A donor in a flat parabolic dot

The confinement has ω_x = 2 and ω_y = 4. In effective atomic units and without spin, H = ½p² + 2x² + 8y² − 1/r. Enclose E, the lowest level with odd parity under x → −x and odd parity under y → −y, in the 2D continuum.

Bounds, including intermediate ones, are rounded outwards (lower ones down, upper ones up). Gaps and percentages come from the printed numbers.

Expanded, H = H₀ − 1/r with H₀ = ½p² + 2x² + 8y². Its normal modes have Ω = 2 along x, with one quantum of 2 for the odd parity; Ω = 4 along y, with one quantum of 4 for the odd parity. So its spectrum in the sector starts at E₀ = 9.

Dropping the harmonic terms leaves the Coulomb level n = 5/2, so E ≥ −2/25. Giving 0.06p² to the attraction puts its level n = 5/2 at −0.08/0.12. Then H₀ − 0.06p² starts at 9·√0.88 ≥ 8.442. Together, E ≥ 7.775. From above, the trial function r² e^(−λr) with n, abs(m) = 5/2, 2 has ⟨H⟩ = 0.5λ² − 0.4λ + 52.5/λ², and λ = 3.3 gives E ≤ 8.946.

To prove E ≥ ε, show that H − ε has no negative eigenvalue. For a share t of the kinetic energy, write H − ε = [t(p² + λ²)/2 − 1/r] + W. The bracket is diagonal in the Sturmians, which are Coulomb functions with the common exponent λ and ⟨1/r⟩ = 1. Its entries are tλn − 1, with n = radial nodes + |m| + ½, so only the first few are negative. If W ≥ 0, then W ≥ WP(PWP)⁻¹PW for any projector P (Aronszajn), and with P on a few Sturmians that leaves a finite matrix. For one function φ, with w = ⟨s, Wφ⟩ on each Sturmian s, the determinant changes sign, so that one negative eigenvalue is lifted, if ⟨φ, Wφ⟩ + Σw²/(tλn − 1) < 0. Sturmians left out of a table have w = 0.

Take t = 0.0913, λ = 4 and ε = 7.848. Then H₀ − 0.04565p² starts at 9·√0.9087 ≥ 8.5793. That is at least ε + tλ²/2 = 8.5784, so W ≥ 0. For the single Sturmian φ with n, abs(m) = 5/2, 2,
  Wφ = [9.087/r − 15.848 + 2x² + 8y²]φ.
The table has each operator's element between s and φ at λ = 1. By scaling, w is their sum with the weights −15.848/4 = −3.962, 2/4³ = 0.03125 and 8/4³ = 0.125, plus 9.087 for s = φ.
s (n, abs(m)) | overlap | x² | y² | w | tλn − 1 | w²/(tλn − 1)
5/2, 2 | 5/2 | 105/8 | 105/8 | 1.233 | −0.087 | −17.47
7/2, 2 | −√5/2 | −63√5/8 | −63√5/8 | 1.678 | 0.2782 | 10.12
9/2, 2 | 0 | 21√15/8 | 21√15/8 | 1.589 | 0.6434 | 3.924
9/2, 4 | 0 | 9√105/8 | −9√105/8 | −1.081 | 0.6434 | 1.816
11/2, 2 | 0 | −3√35/8 | −3√35/8 | −0.3466 | 1.0086 | 0.1191
11/2, 4 | 0 | −3√105/8 | 3√105/8 | 0.3602 | 1.0086 | 0.1286
The last column and ⟨φ, Wφ⟩ = 1.233 add up to −0.13 < 0. That lifts the bracket's only negative entry, so E ≥ 7.848.

Now P takes all Sturmians with n ≤ N. The upper bound is Rayleigh–Ritz's in the same shells, with its own λ, and both are checked in interval arithmetic.
N | functions | λ | t | lower | upper | gap/binding | seconds, given λ
5/2 | 1 | 4 | 0.0913 | 7.84 | 9.1 | 1.1 | 0.01
7/2 | 2 | 5 | 0.0668 | 7.859 | 8.44 | 0.52 | 0.01
9/2 | 4 | 4 | 0.0897 | 7.869 | 8.03 | 0.14 | 0.01
13/2 | 9 | 6 | 0.04993 | 7.8735 | 7.897 | 0.021 | 0.02
17/2 | 16 | 6 | 0.04988 | 7.87482 | 7.8766 | 0.0016 | 0.02
23/2 | 30 | 8 | 0.03079 | 7.87484 | 7.875009 | 1.5e-4 | 0.03
31/2 | 56 | 8 | 0.03079 | 7.8749744 | 7.87497781 | 3.0e-6 | 0.04
43/2 | 110 | 8 | 0.03 | 7.87497770643 | 7.87497770729 | 7.6e-10 | 0.03
The binding energy obeys 1.12502229271 ≤ E₀ − E ≤ 1.12502229357, and relative gaps use its lower end. The earlier lower bounds fall short of the best upper one by 707% (free atom), 8.9% (shared kinetic energy) and 2.4% (one-function projection).

Keeping only the lowest angular momenta, at N = 23/2 and the same λ, with t searched afresh:
max abs(m) | its weight in ψ at N = 43/2 (uncertified) | lower | upper
2 | 0.9321 | 7.849 | 8.29
4 | 0.0647 | 7.8742 | 7.910
6 | 0.0030 | 7.87475 | 7.8772
8 | 1.2e-4 | 7.87483 | 7.87511

The best Ritz function's moments (uncertified), with the first trial's in brackets, are ⟨1/r⟩ ≈ 1.15 (1.32), ⟨x²⟩ ≈ 0.670 (0.482) and ⟨y²⟩ ≈ 0.361 (0.482).

Other levels, bounded the same way:
sector | level | lower | upper | level − E ≥ | ≤
even in x, even in y | 1 | −0.9225 | −0.9224 | −8.7975 | −8.7973
odd in x, even in y | 1 | 3.5702 | 3.5703 | −4.3048 | −4.3046
even in x, odd in y | 1 | 5.3132 | 5.3133 | −2.5618 | −2.5616

Varying a factor on the confining frequencies:
factor | E₀ | binding at least | at most
0.3 | 2.7 | 0.6294 | 0.6295
0.7 | 6.3 | 0.9459 | 0.9461
1 | 9 | 1.1250 | 1.1251
1.4 | 12.6 | 1.3258 | 1.3260